Building the Kantorovich potential of three electrons on 8 sites of a simple cubic lattice

A finite lattice model has three electrons, at most one per site. The sites are A (1,0,0), B (1,1,0), C (1,2,0), D (1,1,1), E (0,2,1), F (1,2,1), G (1,1,2), H (1,2,2). The softened Coulomb pair energy 200/√(r² + 1) is rounded to w = 141, 115, 100, 89, 82, 76, 67 at squared distances r² = 1, 2, 3, 4, 5, 6, 8. The mean occupations are ρ = A 0.2, B 0.4, C 0.6, D 0.2, E 0.4, F 0.6, G 0.2, H 0.4. A plan is a mixture of configurations (lists of occupied sites) with these means, and V is the least mean repulsion of any plan. No quantum state with these occupations has less.

The pair energies are
    B   C   D   E   F   G   H
A 141  89 115  76  82  82  67
B     141 141 100 115  89  82
C         115 115 141  82  89
D             115 141 141 115
E                 141 100 115
F                     115 141
G                         141

Given any potential u on the sites, call a configuration's repulsion minus its sum of u its net energy. If c is the lowest of the 56 net energies, averaging gives V ≥ c + Σ u_i ρ_i. Start from u = 0. The lowest configuration is ACH, so V ≥ c = 89 + 67 + 89 = 245.

If every lowest configuration has at most k electrons in a set S, but ρ(S) > k, raising u on S by δ gains δ(ρ(S) − k), until a fuller configuration ties. Each step scans many sets for an S with a large gain. It lists the configurations that are lowest, then one that ties with them soonest and its present net energy.
1. S = BCDF has ρ = 1.8 but gets 1 from ACH. ACF has 2 there, at 312, so δ = 67. Now u = (0, 67, 67, 67, 0, 67, 0, 0), c = 178, V ≥ 298.6.
2. S = E has ρ = 0.4 but gets none from ACF, ACH, BCG, BCH. CDE has 1 there, at 345 − 67 − 67 = 211, so δ = 33. Now u = (0, 67, 67, 67, 33, 67, 0, 0), c = 178, V ≥ 311.8.
3. S = EFH has ρ = 1.4 but gets at most 1 from ACF, ACH, BCG, BCH, CDE. BEF has 2 there, at 356 − 67 − 33 − 67 = 189, so δ = 11. Now u = (0, 67, 67, 67, 44, 78, 0, 11), c = 167, V ≥ 316.2.
4. S = CEFGH has ρ = 2.2 but gets 2 from ACF, ACH, BCH, BEF, CDE. CEG has 3 there, at 297 − 67 − 44 = 186, so δ = 19. Now u = (0, 67, 86, 67, 63, 97, 19, 30), c = 129, V ≥ 320.
5. S = DFGH has ρ = 1.4 but gets 1 from ACF, ACH, BCH, BEF, CDE, CEG. BFG has 2 there, at 319 − 67 − 97 − 19 = 136, so δ = 7. Now u = (0, 67, 86, 74, 63, 104, 26, 37), c = 122, V ≥ 322.8.

The lowest configurations can now be mixed into ρ, and such a plan attains the bound:
probability | configuration | repulsion | sum of u
0.4 | BEF | 100 + 115 + 141 = 356 | 234
0.2 | ACH | 89 + 67 + 89 = 245 | 123
0.2 | CDH | 115 + 89 + 115 = 319 | 197
0.2 | CFG | 141 + 82 + 115 = 338 | 216
Hence V = 0.4·356 + 0.2·245 + 0.2·319 + 0.2·338 = 322.8, which is 120.76 below the mean field, Σ_{i<j} w_ij ρ_i ρ_j = 443.56. Relative to that 120.76, the gap was 64% initially, 20% after step 1, 5.5% after step 3 and 2.3% after step 4.

Since c doesn't depend on ρ, the same u is a tangent bound for every other density:
charge moved | tangent bound | exact | an optimal plan
0.2 from D to C | 322.8 + 0.2·12 = 325.2 | 327.4 | 0.2 ACF + 0.2 BCH + 0.2 BEF + 0.2 CEH + 0.2 CFG
0.2 from H to B | 322.8 + 0.2·30 = 328.8 | 328.8 | 0.2 ACF + 0.2 BCH + 0.2 BEF + 0.2 BFG + 0.2 CDE
0.2 from H to G | 322.8 − 0.2·11 = 320.6 | 320.6 | 0.2 ACF + 0.2 BEF + 0.2 BFG + 0.2 CDH + 0.2 CEG
0.4 from E to C | 322.8 + 0.4·23 = 332 | 334.2 | 0.4 BCH + 0.2 ACF + 0.2 CDF + 0.2 CFG